An electron outside a charged metal sphere

The sphere has radius a = 7 and charge 2, and the electron has ℓ = 2. At height z, with the centrifugal term included, v = 0.25/z − 0.25/(z + 14) − 6.5/(z + 7)² + 2/(z + 7). In atomic units H = −½ d²/dz² + V on the continuum z > 0, with a hard wall at 0 and V = −v. Enclose E, the second level.

Bounds are rounded outwards (lower ones down, upper ones up). Gaps come from the printed numbers.

Near 0, v ≈ 0.25/z + 53/392, and far out v ≈ 2/(z + 7) − 3/(z + 7)² + 171.5/(z + 7)⁴.

Some values, each from the unrounded v:
z | z·v | V
0.4 | 0.304 | −0.759
1 | 0.382 | −0.382
3 | 0.611 | −0.204
6 | 0.867 | −0.145
9 | 1.05 | −0.117
10 | 1.10 | −0.110
20 | 1.41 | −0.0703
30 | 1.56 | −0.0520
60 | 1.75 | −0.0292

Temple's E ≥ ⟨H⟩ − variance/(ρ − ⟨H⟩) needs a floor ρ under all but two levels. Counting nodes in a staircase below V gives ρ = −0.0546.

Lehmann's and Ritz's bounds from z (1 + (α − 0.25)z)exp(−αz), with a geometric sequence of α chosen afresh in each row. The moments (uncertified) are Ritz's, and the variance is that of the mixture with the highest Temple bound. Gaps are relative to the binding at the best upper bound.
functions | first α | ratio | ⟨z⟩ | ⟨v⟩ | variance | lower | upper | gap/binding | seconds, given the α
2 | 0.24 | 1.3 | 12.9 | 0.110 | 2.0e-5 | −0.07999 | −0.07917 | 0.010 | 0.02
3 | 0.28 | 1.3 | 12.3 | 0.113 | 2.1e-6 | −0.079549 | −0.079476 | 9.2e-4 | 0.02
4 | 0.3 | 1.3 | 12.1 | 0.114 | 2.5e-7 | −0.079543 | −0.079532 | 1.4e-4 | 0.02
6 | 0.2 | 1.2 | 12.0 | 0.114 | 2.3e-8 | −0.07953727 | −0.07953669 | 7.3e-6 | 0.03
9 | 0.2 | 1.2 | 12.0 | 0.114 | 1.6e-10 | −0.0795368592 | −0.0795368537 | 6.9e-8 | 0.04

So −0.0795368592 ≤ E ≤ −0.0795368537. Half of the variance comes from z < 7.8 with two functions, and from z < 32 with 9. The state is bound by about 2160 meV, 0.64 nm above the wall on average.

Varying a:
a | lower | upper
2.45 | −0.112209 | −0.112208
4.9 | −0.091649 | −0.091648
7 | −0.079537 | −0.079536
9.8 | −0.068311 | −0.068310
19.6 | −0.047902 | −0.047901